Bounds on the magnetization curve of the spin-1/2 Heisenberg antiferromagnet on a bond-depleted kagome lattice, J = (1, 1, 1)

Spins 1/2 sit on an infinite kagome lattice with 1/6 of its bonds removed. Its 2D cell has six sites (A, B, C1 to C4), and C2(1,0) is C2 shifted by (1,0) cells. Each cell's ten bonds form three symmetry classes:
class 1, J₁ = 1: A–C1, A–C2(1,0), A–C3(0,1), A–C4(1,1) (making four-arm stars)
class 2, J₂ = 1: B–C1, B–C2, B–C3, B–C4 (making four-arm stars)
class 3, J₃ = 1: C1–C2, C3–C4 (making dimers)
H = Σ J Sᵢ·Sⱼ − h Σ Sᶻᵢ counts each bond once, with ħ = 1. Bound the ground-state energy per site e at every h ≥ 0, and the field h* at which all spins become polarized.

Decimal bounds and ranges are rounded outwards (lower ends down, upper ends up). Gaps and the trial energy's size come from the rounded bounds.

Let c₁, c₂, c₃ be the mean of ⟨S·S⟩ over each class, and m that of ⟨Sᶻ⟩, which by site letter is m = (1/6)m(A) + (1/6)m(B) + (2/3)m(C). Then e = (2/3)c₁ + (2/3)c₂ + (1/3)c₃ − hm. A piece with total spin T has Tᶻ ≤ T, so any rising line under its levels, plotted against T, is an operator inequality in Tᶻ. Averaged over the piece's symmetry copies, it holds for these means in any state. S₁, S₂, … are a piece's spins as listed, and a sum of spins shares its letter with its quantum number.

The bond A–C1 has levels −3/4, 1/4 at T = 0, 1, so c₁ ≥ max[−3/4, m(A) + m(C) − 3/4].
The bond B–C1 likewise gives c₂ ≥ max[−3/4, m(B) + m(C) − 3/4].
The bond C1–C2 likewise gives c₃ ≥ max[−3/4, 2m(C) − 3/4].
(a) On the triangle {B, C1, C2}, T = S₁+S₂+S₃ gives S₁·S₂ + S₁·S₃ + S₂·S₃ = (1/2)T(T+1) − 9/8. Its lowest level for each T is −3/4, 3/4 at T = 1/2, 3/2, and Tᶻ averages to m(B) + 2m(C). So
  2c₂ + c₃ ≥ max[−3/4, (3/2)m(B) + 3m(C) − 3/2].
(b) On the four-arm star {A, C1, C2(1,0), C3(0,1), C4(1,1)}, K = S₂+S₃+S₄+S₅ and T = S₁+K give S₁·K = (1/2)T(T+1) − (1/2)K(K+1) − 3/8. Its lowest level for each T is −1, −3/2, 1 at T = 1/2, 3/2, 5/2, and Tᶻ averages to m(A) + 4m(C). So
  4c₁ ≥ max[−3/2, (5/2)m(A) + 10m(C) − 21/4].
(c) On the bow tie {B, C1, C2, C3, C4}, K = S₂+S₃, L = S₄+S₅, M = K+L and T = S₁+M give S₁·M + S₄·S₅ + S₂·S₃ = (1/2)T(T+1) − (1/2)M(M+1) + (1/2)L(L+1) + (1/2)K(K+1) − 15/8. Its lowest level for each T is −3/2, −1, 3/2 at T = 1/2, 3/2, 5/2, and Tᶻ averages to m(B) + 4m(C). So
  4c₂ + 2c₃ ≥ max[−3/2, (1/2)m(B) + 2m(C) − 7/4, (5/2)m(B) + 10m(C) − 19/4].

Minimizing e under these, with c₁ ≤ 1/4, c₂ ≤ 1/4, c₃ ≤ 1/4, |m(A)| ≤ 1/2, |m(B)| ≤ 1/2 and |m(C)| ≤ 1/2, gives a broken line:
h | optimal c₁, c₂, c₃ | optimal m(A), m(B), m(C) | e ≥
0 to 6/7 | −3/8, 0, −3/4 | 3/8, 1/2, 0 | −1/2 − (7/48)h
6/7 to 3 | −3/8, −21/80, 0 | 0, −1/10, 3/8 | −17/40 − (7/30)h
3 to 13/4 | −3/8, 3/16, 0 | 0, 1/2, 3/8 | −1/8 − (1/3)h
above 13/4 | 1/4, 1/4, 1/4 | 1/2, 1/2, 1/2 | 5/12 − (1/2)h
As e is concave in h, and its slope is at least −1/2, only the corners need proof, each by a positive combination of the inequalities:
  h = 0: e = (1/3)(2c₂ + c₃) + (2/3)c₁ ≥ −1/4 − 1/4 = −1/2
  h = 6/7: e = (1/7)(c₁ − m(A) − m(C)) + (1/42)(4c₂ + 2c₃ − 3m(B) − 6m(C)) + (11/21)c₁ + (1/14)(8c₂ + 4c₃ − m(B) − 4m(C)) ≥ −3/28 − 1/14 − 11/56 − 1/4 = −5/8
  h = 3: e = (1/3)(c₁ − m(A) − m(C)) + (1/6)(4c₂ + 2c₃ − 3m(B) − 6m(C)) + (1/15)c₁ + (1/30)(8c₁ − 5m(A) − 20m(C)) ≥ −1/4 − 1/2 − 1/40 − 7/20 = −9/8
  h = 13/4: e = (1/24)(−m(B)) + (1/3)(c₁ − m(A) − m(C)) + (1/6)(4c₂ + 2c₃ − 3m(B) − 6m(C)) + (1/24)(8c₁ − 5m(A) − 20m(C)) ≥ −1/48 − 1/4 − 1/2 − 7/16 = −29/24

Trial states give upper bounds. In the cone state the spins have azimuth 0° at A, 60° at B, 180° at C1, 300° at C2, 180° at C3, 300° at C4, advancing by 240° and 0° per cell along the axes, and one polar angle θ. So e ≤ −(7/24) sin²θ + (5/12) cos²θ − (1/2)h cos θ, which is least at cos θ = (6/17)h, up to 1.
State 1 has A and B down and the rest up: c₁ = −1/4, c₂ = −1/4, c₃ = 1/4 and m = 1/6, so e ≤ −1/4 − (1/6)h.
State 2 has all spins up: c₁ = 1/4, c₂ = 1/4, c₃ = 1/4 and m = 1/2, so e ≤ 5/12 − (1/2)h.

The pieces are added one at a time below. Gaps are relative to 0.291, the size of the trial energy at h = 0. The last column is what the inequalities allow once e is at most the trial energy, before that is rounded.
h | e ≥ from bonds | with (a) | with (b) | with (c) | e ≤ | gap | m over its saturated value
0 | −1.250 | −0.750 | −0.500 | −0.500 | −0.291 (cone) | 72% | ≤ 0.56
0.5 | −1.250 | −0.834 | −0.605 | −0.573 | −0.333 (state 1) | 82% | ≤ 0.64
1 | −1.250 | −0.917 | −0.709 | −0.659 | −0.416 (state 1) | 84% | ≤ 0.71
1.5 | −1.250 | −1.000 | −0.813 | −0.775 | −0.500 (state 1) | 95% | ≤ 0.81
2 | −1.250 | −1.084 | −0.917 | −0.892 | −0.644 (cone) | 85% | 0.14 to 0.91
2.5 | −1.334 | −1.167 | −1.021 | −1.009 | −0.843 (cone) | 57% | 0.27 to 0.98
3 | −1.417 | −1.250 | −1.125 | −1.125 | −1.083 (state 2) | 14% | 0.42 to 1.00

Above h = 13/4 the lower bound equals the polarized state's energy, so h* ≤ 13/4. The cone is lower than that state up to h = 17/6. Small tilts εu, with u = 2, 2, −1, −1, −1, −1 on A, B, C1, C2, C3, C4, do better. As Σ(uᵢ − uⱼ)² is 36, 36 and 0 by class, they change a cell's energy by ε²/2 times hΣSᵢuᵢ² − ΣJSᵢSⱼ(uᵢ − uⱼ)² = 6h − 18, which is negative for h < 3. So 3.000 ≤ h* ≤ 3.250.